Glauber dynamics of a soft Widom–Rowlinson mixture on the breathing kagome lattice

Every site of the breathing kagome lattice (each site has 2 up-triangle bonds and 2 down-triangle bonds) has a particle A or B, or none (0). A configuration's weight has a factor 1/3 per up-triangle bond that joins A to B, 0 per down-triangle bond that joins A to B and 1/2 per particle. At rate 1 each site is redrawn given the rest. Bound the generator's least nonzero decay rate Δ, for all large periodic systems whose sides are multiples of 6 cells.

All bounds and ranges are rounded outwards (lower limits down, upper ones up). The percentage width comes from the printed bounds.

Dobrushin's bound. A one-site difference between two coupled copies heals at rate 1. It spreads to a neighbour no faster than its influence, the total variation by which it changes that neighbour's law. So Δ ≥ 1 − Σ influence. Throughout, outside neighbours are treated as independent, even if shared or adjacent, which only adds cases. A site's law, as one neighbour (the partner) changes, with one row for each value of its odds, up to symmetry:
other neighbours | odds A:0:B without the partner | odds if the partner is A, 0, B | influence
up-triangle bond:
up-triangle A, down-triangle AB | 0:1:0 | 0:1:0, 0:1:0, 0:1:0 | 0
up-triangle 0, down-triangle 00 | 1:2:1 | 3:6:1, 1:2:1, 1:6:3 | 1/5
up-triangle A, down-triangle AA | 1:2:0 | 1:2:0, 1:2:0, 1:6:0 | 4/21
up-triangle A, down-triangle 0B | 0:6:1 | 0:18:1, 0:6:1, 0:6:1 | 12/133
up-triangle A, down-triangle 00 | 3:6:1 | 9:18:1, 3:6:1, 1:6:1 | 11/56
down-triangle bond:
up-triangle A0, down-triangle B | 0:6:1 | 0:1:0, 0:6:1, 0:6:1 | 1/7
up-triangle AB, down-triangle 0 | 1:6:1 | 1:6:0, 1:6:1, 0:6:1 | 1/7
up-triangle 00, down-triangle 0 | 1:2:1 | 1:2:0, 1:2:1, 0:2:1 | 1/3
up-triangle AA, down-triangle A | 1:2:0 | 1:2:0, 1:2:0, 0:1:0 | 1/3
up-triangle A0, down-triangle 0 | 3:6:1 | 1:2:0, 3:6:1, 0:6:1 | 1/3
up-triangle AA, down-triangle B | 0:18:1 | 0:1:0, 0:18:1, 0:18:1 | 1/19
up-triangle AA, down-triangle 0 | 9:18:1 | 1:2:0, 9:18:1, 0:18:1 | 1/3
Here 1 − (2·1/5 + 2·1/3) is −1/15, so it fails.

Pairs. Minus the generator is a sum H of projectors hₓ = 1 − (conditional average over site x), which commute unless adjacent, so H² ≥ H + Σ{h,h′} over bonds. Also {h,h′} ≥ −c(h + h′), with c the two sites' maximal correlation given the rest. The largest distinct values:
bond | their odds without each other | joint weights | c²
up-triangle | 1:2:1, 1:2:1 | [[3,6,1], [6,12,6], [1,6,3]] | 1/25
down-triangle | 1:2:0, 0:2:1 | [[0,1,0], [0,2,1], [0,0,0]] | 1²/(1·3·3·1) = 1/9
So the largest c on each bond equals the largest influence, and this gains nothing on Dobrushin.

The coefficient of h may depend on the other sites, which h leaves alone. An exact check shows {h,h′} + ah + a′h′ ≥ 0 with these a, listed by the site's odds without its partner, for partner A, 0, B (a dash where h vanishes):
down-triangle bond: 1:2:0 → 0.401, 0.334, –; 9:18:1 → 0.469, 0.325, −0.383; 3:6:1 → 0.469, 0.292, −0.092; 1:6:0 → 0.037, 0.167, –; 1:6:1 → 0.201, 0.136, 0.201; 1:2:1 → 0.469, 0.294, 0.469; 1:6:3 → −0.092, 0.292, 0.469; 1:18:0 → −0.122, 0.138, –; 1:18:9 → −0.383, 0.325, 0.469; 0:18:1 → –, 0.138, −0.122; 0:6:1 → –, 0.167, 0.037; 0:2:1 → –, 0.334, 0.401
up-triangle bond: 1:2:0 → 0.081, 0.081, 0.763; 3:6:1 → 0.157, 0.158, 0.347; 1:2:1 → 0.222, 0.188, 0.222; 1:6:0 → −0.167, 0.126, 0.604; 1:6:3 → 0.347, 0.158, 0.157; 0:6:1 → 0.604, 0.126, −0.167; 0:2:1 → 0.763, 0.081, 0.081
Over its bonds, a site's a add up, in some of the tightest cases, to 0.334 + 0.469 + 0.081 + 0.081 = 0.965 amid up-triangle A0, down-triangle A0; 2·0.292 + 0.158 + 0.222 = 0.964 amid up-triangle A0, down-triangle 00; 2·0.136 + 0.347 + 0.347 = 0.966 amid up-triangle AB, down-triangle 00; 0.334 + 0.469 + 2·0.081 = 0.965 amid up-triangle 00, down-triangle A0; 2·0.294 + 2·0.188 = 0.964 amid up-triangle 00, down-triangle 00; 0.469 + 0.334 + 2·0.081 = 0.965 amid up-triangle 00, down-triangle 0B; 2·0.292 + 0.158 + 0.222 = 0.964 amid up-triangle 0B, down-triangle 00. The largest possible sum is 0.966, so Δ ≥ 0.034.

Clusters. A semidefinite program shares the products in H² among the bonds and the connected sets of k sites, so that each set's Σb{h,h′} + Σah is ≥ 0 for every boundary. Then Δ ≥ 1 − Σa, summed over the sets that contain a site.
k | shapes | boundary cases | Δ ≥ (each a constant) | Δ ≥ (each a depends on the neighbours) | unknowns in the latter | seconds
2 | 2 | 113 | fails (≈ −0.067) | 0.0376 | 51 | 0.08
3 | 3 | 860 | 0.132 | 0.215 | 206 | 4
Without the positive products of non-neighbours, k = 3 gives 0.215.

Upper bound. Δ ≤ ⟨H²⟩/⟨H⟩ for any test function. Take Σεₓuₓ, with u = 1, 0, −1 on A, 0, B and ε of one sign. With dₓ = hₓuₓ, the ratio is 1 + 2Σ_bonds Re(ε*ε′)⟨dd′⟩/Σ_sites |ε|²⟨d²⟩. Each average lies between its extremes over all boundary conditions of a surrounding patch:
patch | ⟨d²⟩ | ⟨dd′⟩ up-triangle | ⟨dd′⟩ down-triangle | Δ ≤
7 sites (0.03 s) | 0.258 to 0.364 | −0.0569 to −0.0277 | −0.105 to −0.046 | 0.596
10 sites (0.08 s) | 0.261 to 0.318 | −0.0445 to −0.0287 | −0.0897 to −0.0473 | 0.523
12 sites (0.3 s) | 0.261 to 0.296 | −0.0412 to −0.0287 | −0.0812 to −0.0484 | 0.480
Per cell, the last is 1 + (−6·0.0287 − 6·0.0484)/(3·0.296). So 0.215 ≤ Δ ≤ 0.480, a width of 55% of the upper bound.